A two-dimensional exciton near a dielectric interface in a magnetic field

At the distance d = 0.25 begins a medium with 3 times the permittivity, so v = 1/r − 0.5/√(r² + 0.25). In excitonic units the relative motion in the continuum plane has H = −½∇² + V, with V = −v + 0.005r² for equal masses and zero pseudomomentum in a field B = 0.2. Enclose E, the lowest level with angular momentum m = 2.

Bounds are rounded outwards (lower ones down, upper ones up), and coefficients so as to raise the parabola. Gaps and percentages come from the printed numbers.

On radial functions, with measure r dr, H = −½(d²/dr² + (1/r)d/dr) + 2/r² + V. Near 0, v ≈ 1/r − 1, and far out v ≈ 0.5/r + 0.0625/r³. Since V ≥ −1/r, the Coulomb level with no nodes, n = 5/2, gives E ≥ −1²/(2·2.5²) = −2/25. V is concave in r², so it lies below the parabola −0.1512 + 0.00703r² that touches at r = 5. Its frequency is ω = √0.01406, so E ≤ −0.1512 + 3ω ≤ 0.2046.

The positive function ψ = r² (r + 270)^(3240) exp(−12.4r) has
  Hψ/ψ = V − 76.88 + 1/r + 40206/(r + 270) − 5247180/(r + 270)².
Interval arithmetic shows that this exceeds 0.163 everywhere, so by Barta's theorem E does too.
Some values, each from the unrounded v:
r | r·v | V | parabola | Hψ/ψ
0.1 | 0.902 | −9.02 | −0.151 | 1.03
0.5 | 0.646 | −1.29 | −0.149 | 0.752
1 | 0.553 | −0.548 | −0.144 | 0.486
2 | 0.515 | −0.237 | −0.123 | 0.276
4 | 0.504 | −0.0460 | −0.0387 | 0.170
5 | 0.502 | 0.0245 | 0.0246 | 0.164
7 | 0.501 | 0.173 | 0.193 | 0.198
10 | 0.501 | 0.450 | 0.552 | 0.334
20 | 0.500 | 1.97 | 2.66 | 1.39

Temple's E ≥ ⟨H⟩ − variance/(ρ − ⟨H⟩) needs a floor ρ under all but one level of m = 2. Counting nodes in a staircase below V gives ρ = 0.391. The trial φ = r² (1 + 0.33r)exp(−0.73r) has Hφ = r² (0.2467 − 0.0879285r)exp(−0.73r) + (V + 1/r)φ, so ⟨H⟩ ≈ 0.1789 − 0.1210 + 0.1395 = 0.1974, the first term being kinetic, with variance 0.004733. Subtracting 0.004733/0.1936 gives E ≥ 0.172.

Lehmann's and Ritz's bounds from r² (1 + (α − 0.4)r)exp(−αr), with a geometric sequence of α chosen afresh in each row. The moments (uncertified) are Ritz's, and the variance is that of the mixture with the highest Temple bound. Gaps are relative to the last ⟨v⟩.
functions | first α | ratio | ⟨r⟩ | ⟨v⟩ | variance | lower | upper | gap/⟨v⟩ | seconds, given the α
1 | 0.73 | – | 4.93 | 0.121 | 0.0047 | 0.172 | 0.198 | 0.22 | 0.006
2 | 0.88 | 1.3 | 4.79 | 0.120 | 0.0011 | 0.1844 | 0.1895 | 0.043 | 0.008
3 | 1 | 1.2 | 4.75 | 0.120 | 4.2e-4 | 0.1862 | 0.1882 | 0.017 | 0.01
5 | 0.6 | 1.2 | 4.73 | 0.120 | 8.0e-5 | 0.18720 | 0.18754 | 0.0028 | 0.02
8 | 0.7 | 1.2 | 4.73 | 0.120 | 3.1e-6 | 0.187469 | 0.187484 | 1.3e-4 | 0.02
12 | 0.6 | 1.2 | 4.73 | 0.120 | 2.3e-7 | 0.1874811 | 0.1874823 | 1.0e-5 | 0.03
17 | 0.5 | 1.2 | 4.73 | 0.120 | 5.1e-8 | 0.18748187 | 0.18748211 | 2.0e-6 | 0.04

So 0.18748187 ≤ E ≤ 0.18748211. Half of the variance comes from r < 6.0 with one function, and from r < 16 with 17. Relative to ⟨v⟩, the earlier lower bounds fall short of the best upper one by 223% (Coulomb) and 20% (Barta).

Some low levels:
m, level | parabola | lower | upper
0, 1 | −0.1185 | −1.27369 | −1.27368
1, 1 | 0.0783 | 0.03241 | 0.03243
0, 2 | 0.2046 | 0.02281 | 0.02284
2, 1 | 0.2046 | 0.18748 | 0.18749
1, 2 | 0.3187 | 0.26225 | 0.26229
0, 3 | 0.428 | 0.27351 | 0.27354
So 2p lies at least 0.00957 above 2s.